Frustrating spins 3/2 on a centred triangle

All 4 sites have spin s = 3/2. H = Σ J Sᵢ·Sⱼ over 6 bonds:
J = 2 on 2–4, 3–4
J = 1 on 1–4
J = x on 1–2, 1–3, 2–3
As x rises from 0, bound the first point x* at which the ground state's total spin changes.

Bounds are rounded outwards (lower ones down, upper ones up), and the intercepts and slopes of the states' lines are rounded up. Percentages come from the printed bounds.

Write H = A + xB. For x ≤ 0, Lieb–Mattis applies to the sublattices {1,2,3} and {4}, of spins 3×3/2 = 9/2 and 3/2, so S = 3. Let E be the lowest energy with S = 3, and F that of the other 6 sectors. Certified diagonalization (<0.1 s) gives, at x = 0:
S | multiplets | energy ≥ | slope ⟨B⟩ ≤
0 | 4 | −9.751 | −3.749
1 | 9 | −10.751 | −1.499
2 | 11 | −12.228 | 2.039
3 | 10 | −13.928 | 6.637
4 | 6 | −7.366 | 6.584
5 | 3 | 1.007 | 6.622
6 | 1 | 11.249 | 6.751

Split B into solvable pieces, with S(…) summing spins:
  0.5 S(1,2,3)² ≥ 0.5×(1/2)×(3/2) = 0.375
Subtract the squares' s(s+1) terms, 1.5×3.75 = 5.625. So B ≥ 0.375 − 5.625 = −5.25. By Weyl, F ≥ −12.228 − 5.25x while E's state at x = 0 gives E ≤ −13.927 + 6.637x, so x* ≥ 1.699/11.887 ≥ 0.142.

E and F are concave, so they lie above their chords and below their states' lines ⟨A⟩ + x⟨B⟩. The spin holds while one of E's lines is under F's chords, and has changed once one of F's lines is under E's chords. A coarse scan first finds the spin changed at x = 0.5, so start there.
x = 0.5: E ≥ −10.637 with line −13.886 + 6.501x, and F ≥ −11.626 (S = 0) with line −9.749 − 3.749x.
  −13.886 + 6.501x minus F's chord is −1.658 at 0 and 0.9905 at 0.5, so x* ≥ 0.5×1.658/2.6485 ≥ 0.313.
  S = 2's line from x = 0, −12.227 + 2.039x, minus E's chord is 1.701 at 0 and −0.5705 at 0.5, so x* ≤ 0.5×1.701/2.2715 ≤ 0.375.
x = 0.35: E ≥ −11.617 with line −13.911 + 6.56x, and F ≥ −11.535 (S = 2) with line −12.201 + 1.907x.
  [0, 0.35] is safe: at worst, at 0.35, −11.615 < −11.535.
  −13.911 + 6.56x minus F's chord is −0.08 at 0.35 and 0.995 at 0.5, so x* ≥ 0.35 + 0.15×0.08/1.075 ≥ 0.3611.
  −12.201 + 1.907x minus E's chord is 0.08345 at 0.35 and −0.6105 at 0.5, so x* ≤ 0.35 + 0.15×0.08345/0.69395 ≤ 0.3681.
x = 0.37: E ≥ −11.4851 with line −13.9095 + 6.5527x, and F ≥ −11.4962 (S = 2) with line −12.1974 + 1.8954x.
  −13.9095 + 6.5527x minus F's chord is −0.081055 at 0.35 and 0.011199 at 0.37, so x* ≥ 0.35 + 0.02×0.081055/0.092254 ≥ 0.3675.
  −12.1974 + 1.8954x minus E's chord is 0.08299 at 0.35 and −0.011002 at 0.37, so x* ≤ 0.35 + 0.02×0.08299/0.093992 ≤ 0.3677.

So 0.3675 ≤ x* ≤ 0.3677. The width is 0.054% of the lower end, and Weyl's bound reached 39% of that end. To first order in x, S = 2 would cross at (−12.228 + 13.928)/(6.637 − 2.039) ≈ 0.370. Classical spins start to cant near 0.400. Further diagonalization finds a ground state with S = 2 at x = 0.369; S = 0 at x = 0.5, 1, 1.5, 2 and 3; S = 1 at x = 5 and 10.